Size consistency of a 2-RDM bound: 5 electrons in 4 orbitals of CuSe at 2.90 Å, far from one Be–H σ bond and one unpaired electron of CH₃CH₂···H···BeH with H1 2.38 Å from C2 and 1.29 Å from Be

A. CuSe, with its nuclei 2.90 Å apart along z. We keep 5 electrons in 4 localized ROHF/def2-TZVP orbitals of the doublet, and freeze the other 58. Filled in the mean field: 1 = px(Se), 2 = σ(Cu–Se). Half filled: 3 = py(Se). Empty: 4 = σ*(Cu–Se).

B. The reacting complex CH₃CH₂···H···BeH, with H1 2.38 Å from C2 and 1.29 Å from Be, in a straight line. We keep 3 electrons in 3 atom-centred combinations of ROHF/6-31G orbitals of the doublet, and freeze the other 20. They are 5 = s(H1), 6 = sp(Be→H1), 7 = sp(C2).

H = Σ h_pq E_pq + ½ Σ (pq|rs)(E_pq E_rs − δ_qr E_ps), where E_pq = a_p†a_q + b_p†b_q, and a and b annihilate up and down electrons. Our bounds are for this finite model, defined by these rounded integrals, with h_pq = h_qp, (pq|rs) = (qp|rs) = (rs|pq) and all others zero. All energies are in millihartree.
h11 = −1679, h22 = −1705, h33 = −1697, h44 = −1039, h55 = −1056, h66 = −704, h77 = −852, h24 = 267, h56 = −371, h57 = −55, h67 = 12
(11|11) = 402, (11|22) = 332, (11|33) = 362, (11|44) = 205, (22|22) = 390, (22|33) = 336, (22|44) = 248, (33|33) = 417, (33|44) = 206, (44|44) = 263, (55|55) = 906, (55|66) = 419, (55|77) = 267, (66|66) = 447, (66|77) = 180, (77|77) = 591
(12|12) = 24, (13|13) = 23, (14|14) = 6, (23|23) = 24, (24|24) = 51, (34|34) = 6, (56|56) = 12, (57|57) = 3, (67|67) = 1
(11|24) = −73, (22|24) = −59, (33|24) = −75, (44|24) = 14, (55|56) = −18, (55|57) = −14, (55|67) = −3, (66|56) = 15, (66|57) = −6, (66|67) = −10, (77|56) = 2, (77|57) = 1, (77|67) = 8
(12|14) = −9, (23|34) = −10, (56|67) = −1

A and B are so far apart that they don't interact, but we treat them as one system, with one electron removed, so N = 7. Does the error of a lower bound add over the two, and how cheaply can we bound the energy E of the lowest doublet to within 0.3, using no density matrix that covers a whole molecule? The variational 2-RDM (two-electron reduced density matrix) lower bound, or bootstrap, is a semidefinite program. Its unknowns are the one- and two-body moments (expectation values), and it minimizes ⟨H⟩ under conditions that the true state meets. The moments that it finds, the minimizer, need not be those of any state. They can be taken real, and averaged over spin rotations, the changes of orbitals' signs that leave H unchanged and a common phase of A's orbitals. For an open shell, averaging over rotations makes the program smaller but the bound weaker. We start with the sum rules ⟨N⟩ = 7, ⟨E_pq N⟩ = 7⟨E_pq⟩ and ⟨S²⟩ = ¾, and with ⟨O†O⟩ ≥ 0 for every O that removes two electrons (the P condition), adds two (Q) or moves one (G). At each step we try further conditions, going on to larger ones, up to a limit, if none gains much. We shortlist them by their results, and from that list keep the cheapest that meets the target, or else the cheapest that gains at least three quarters as much as the best.

For orbital 1, say, n1 = E11, q1 = n1 − 1, S1 is its spin, and s1 projects on single occupation. A configuration lists the number of electrons in each orbital. The upper bound comes from a trial state, here the lowest doublet eigenvector, at −7164.337. Its main configurations, with their weights rounded down, are 1210111 53.6%, 1210201 22.6%, 1210021 15.7%, 1111111 3.9%, 1111201 1.6%, 1111021 1.1%. Numbers are computed in floating point unless they are called proved. Proved bounds are rounded outwards. Unproved energies and gains can be off by 1 in their last digit, as we round them so that they add up. Working uses the printed numbers, an expectation value given without working uses the unrounded moments, and a 0 may be a small number rounded.

The best way to share the electrons is A with 4 electrons and spin 1, at −4796.120, and B with 3 electrons and spin ½, at −2368.217. On each alone, P, Q and G leave gaps of 0.084 and 0.043, which add up to 0.127. H has no terms that link A and B, so equally good minimizers can differ in the moments that do, and a difference or violation there may cost no energy.

Step 1. P, Q and G give −7174.992, which leaves a gap of 10.655. We show a few of the moments, rounded, in units of 10⁻⁴. We mostly pick ones that differ a lot from the trial state's, or that a test below depends on.
moment | meaning | trial state | minimizer
q1 | excess electrons in px(Se) of A | 0 | 1348
q7 | excess electrons in sp(C2) of B | 41 | −1055
s1 | px(Se) of A singly occupied | 10000 | 8649
q1q3 | excess electrons in px(Se) of A times excess electrons in py(Se) of A | 0 | −773
q5q7 | excess electrons in s(H1) of B times excess electrons in sp(C2) of B | −53 | −568
S3·S7 | spin correlation of py(Se) of A and sp(C2) of B | −4941 | −1286
E75 | an electron from s(H1) of B to sp(C2) of B | 1029 | 1592
Against the trial state, the minimizer changes the terms of H that move no electrons by −56.11. Among the others, it saves most on moving an electron from s(H1) of B to sp(C2) of B (−7.47), then a pair from σ(Cu–Se) of A to σ*(Cu–Se) of A (−3.27).

From the trial state to the minimizer, A's mean number of electrons goes 4.0000 → 4.2059, its variance 0.0000 → 0.0086 and its squared spin 2.0000 → 1.6955. A's energy changes by −75.599, and B's by +64.944.

At each step we separately build a bound on each molecule's own energy, and may reserve a numbered test for one of them, even if other kinds of test promise more. To find the other numbered tests, we scan thousands of simple inequalities at the minimizer, and pick a few that it breaks, favouring short ones with a large estimated gain.

(1) An odd number of electrons in s(H1) of B and sp(Be→H1) of B leaves a net spin. With Y = q5 + q6 + 2 q7 + 1 and T = S5 + S6, Y + 2Tz is odd, so its square is at least 1, and averaging over rotations gives 3Y² + 4T² ≥ 3.
⟨Y²⟩ = ⟨7 + 2 q5 + 2 q6 + 4 q7 − s5 − s6 − 4 s7 + 2 q5q6 + 4 q5q7 + 4 q6q7⟩ = 70000 + 2(485) + 2(−1489) + 4(−1055) − 5919 − 5700 − 4(8754) + 2(−3663) + 4(−568) + 4(−327) = 6231
⟨T²⟩ = ⟨¾ s5 + ¾ s6 + 2 S5·S6⟩ = ¾(5919) + ¾(5700) + 2(−3954) ≈ 806
⟨3Y² + 4T² − 3⟩ = 3(6231) + 4(806) − 30000 = −8083, which is impossible. The trial state gives 905.

(2) X = q1 + q3, the electrons in px(Se) of A and py(Se) of A less 2, takes integer values, so X² ≥ X.
⟨X⟩ = ⟨q1 + q3⟩ = 1348 + 722 = 2070
⟨X²⟩ = ⟨2 − s1 − s3 + 2 q1q3⟩ = 20000 − 8649 − 9275 + 2(−773) = 530
⟨½X(X − 1)⟩ = ½(530) − ½(2070) = −770, which is impossible. The trial state gives 0.

(3) Let F be the part of H on molecule A.
Diagonalizing it for each number of electrons and spin that can occur there, and rounding down to eighths, shows that F is at least: (0, 0) 0, (1, ½) −1798.875, (2, 0) −3161, (2, 1) −3155.875, (3, ½) −4148.75, (3, 3/2) −4161.375, (4, 0) −4749.75, (4, 1) −4796.125, (4, 2) −4565, (5, ½) −5051.125, (5, 3/2) −4982.25, (6, 0) −5043, (6, 1) −5034.625, (7, ½) −4791.5, (8, 0) −4280.
With X = n1 + n2 + n3 + n4 − 4, it follows that F ≥ L = −4796.125 − 255 X. This is a subsystem constraint.
As plain numbers, the minimizer has ⟨F⟩ = −4871.72 and ⟨X⟩ = 0.2059, so ⟨F − L⟩ = −4871.72 + 4796.125 + 255(0.2059) ≈ −23.09, which is impossible. The trial state gives 0.01.

Erdahl's T1 condition is ⟨O†O + OO†⟩ ≥ 0 for any sum O of products of three annihilators. The three-body terms cancel. T2 is like T1, but for products of a creator followed by two annihilators. T2′ extends T2 by letting each of its two squares add its own single annihilators, on any of the same orbitals, to O. Braces limit O to some orbitals. Three sets in braces give the orbitals for each of O's three factors. We can ask that a few orbitals have a positive reduced density matrix, with only the electron numbers and spins that the other orbitals can complete. Its higher moments are new unknowns, shared with any other condition on those orbitals. The Brillouin conditions are ⟨[H, E_pq]⟩ = 0, which holds in any eigenstate.
A condition's cost is its number of Lagrange multipliers: one for an equation or inequality, and r(r + 1)/2 for each spin block with r rows, which makes 3724 for P, Q and G. Its least eigenvalue is that of its matrix at the current minimizer, in the moments' units, with a row for each distinct product of operators. Its gain is the rise in the bound when we add it and solve again. A density matrix has a row for each allowed state. Higher moments are chosen to make the least eigenvalue as large as possible, even where kept conditions share them.
We usually include T1 or T2 on one whole molecule, drawn at random. To search for good orbitals for another condition, we estimate the gains of many choices, solve with up to three of the most promising, and list the best. Other candidates may just take the orbitals of a numbered test. In all we solve with 16 conditions, and list 10.
condition | cost | least eigenvalue | gain
(1) alone | 1 | – | 6.590
(3) alone | 1 | – | 10.291
T2 on {5,6,7}†{1}{1} | 6 | −326 | 0.072
density matrix of {1,3} | 15 | −96 | 8.136
(2) for every choice of orbitals | 21 | – | 8.136
Brillouin conditions | 21 | – | 0.000
T1 on {7}{5,6}{5,6,7} | 22 | −377 | 8.004
T1 on {5,6,7} | 37 | −377 | 8.237
T2′ on {5,6,7}†{1}{1} | 66 | −326 | 0.072
(1) for every choice of orbitals | 105 | – | 6.590
Nothing comes from the Brillouin conditions, since P, Q and G are the same in any orbitals, so that no rotation of the minimizer can lower its energy. We keep (3) alone, and the gap falls to 0.364.

Step 2.
moment | meaning | trial state | minimizer
q7 | excess electrons in sp(C2) of B | 41 | 10
q5q7 | excess electrons in s(H1) of B times excess electrons in sp(C2) of B | −53 | −69
S1·S6 | spin correlation of px(Se) of A and sp(Be→H1) of B | −87 | −168
S5·S7 | spin correlation of s(H1) of B and sp(C2) of B | −90 | −215
E42² | a pair from σ(Cu–Se) of A to σ*(Cu–Se) of A | 63 | −308

A's mean number of electrons goes 4.0000 → 4.0055, its variance 0.0000 → 0.0020 and its squared spin 2.0000 → 1.9823. A's energy changes by −1.409, and B's by +1.045.

(4) X = −q5 − q6 − q7, or 3 less the electrons in molecule B, takes integer values, so X² ≥ X.
⟨X⟩ = ⟨−q5 − q6 − q7⟩ = −729 − (−795) − 10 = 56
⟨X²⟩ = ⟨3 − s5 − s6 − s7 + 2 q5q6 + 2 q5q7 + 2 q6q7⟩ = 30000 − 5841 − 5836 − 9864 + 2(−4100) + 2(−69) + 2(−51) = 19
⟨½X(X − 1)⟩ = ½(19) − ½(56) = −18.5, which is impossible. The trial state gives 0.

(5) An odd number of electrons in molecule B leaves a net spin. With Y = q5 + q6 + q7 and T = S5 + S6 + S7, Y + 2Tz is odd, so 3Y² + 4T² ≥ 3.
⟨Y²⟩ = ⟨3 − s5 − s6 − s7 + 2 q5q6 + 2 q5q7 + 2 q6q7⟩ = 30000 − 5841 − 5836 − 9864 + 2(−4100) + 2(−69) + 2(−51) = 19
⟨T²⟩ = ⟨¾ s5 + ¾ s6 + ¾ s7 + 2 S5·S6 + 2 S5·S7 + 2 S6·S7⟩ = ¾(5841) + ¾(5836) + ¾(9864) + 2(−4325) + 2(−215) + 2(115) ≈ 7306
⟨3Y² + 4T² − 3⟩ = 3(19) + 4(7306) − 30000 = −719, which is impossible. The trial state gives 0.

We solve with 12 conditions, and list 8.
condition | cost | least eigenvalue | gain
(5) alone | 1 | – | 0.103
(4) for every choice of orbitals | 35 | – | 0.219
(5) for every choice of orbitals | 35 | – | 0.103
T1 on {5,6,7} | 37 | −36 | 0.356
T2′ on {5,6,7}†{7}{5,6} | 192 | −54 | 0.209
T1 on {1,5,6,7} | 220 | −36 | 0.356
T2 on {5,6,7}†{5,7}{5,6,7} | 345 | −55 | 0.338
T2 on {1,2,3,4} | 2380 | −4.8 | 0.000
We keep (5) alone, and the gap falls to 0.261.

In place of our additions, the density matrices of {1,2,3,4} and {5,6,7} would treat each molecule exactly, cost 1048 and leave 0.000. Since H conserves A's number of electrons, we could also fix it with further sum rules, and take the least of the bounds for all possible numbers. For those nearest the trial state's, P, Q and G alone then give −6333.759 for 3, −7164.464 for 4 and −7059.694 for 5.

Our two additions cost 2, and meet the target. Leaving out each addition in turn would lose 9.789 and 0.103. For comparison, P, Q and G would leave 2.113 with all of T1 at a cost of 6958, or 9.663 with all of T2′ at a cost of 74781.

For the member of the multiplet with Sz = S, which S₊ annihilates, instead of the average over rotations, P, Q and G alone would cost 10675 and leave an energy gap of 9.662.

For the conditions that we kept, the Lagrange multipliers write H as a constant plus terms with nonnegative expectation values (a sum-of-squares certificate, too long to print). Rounding them and the trial state, checking in exact arithmetic and rounding the result outwards proves −7164.599 ≤ E ≤ −7164.337.
Evaluating the certificate in the trial state shows where the remaining gap is, rounded so as to add up: 0.030 in P, 0.106 in Q, 0.120 in G and 0.005 in (3). The other condition has under 0.001.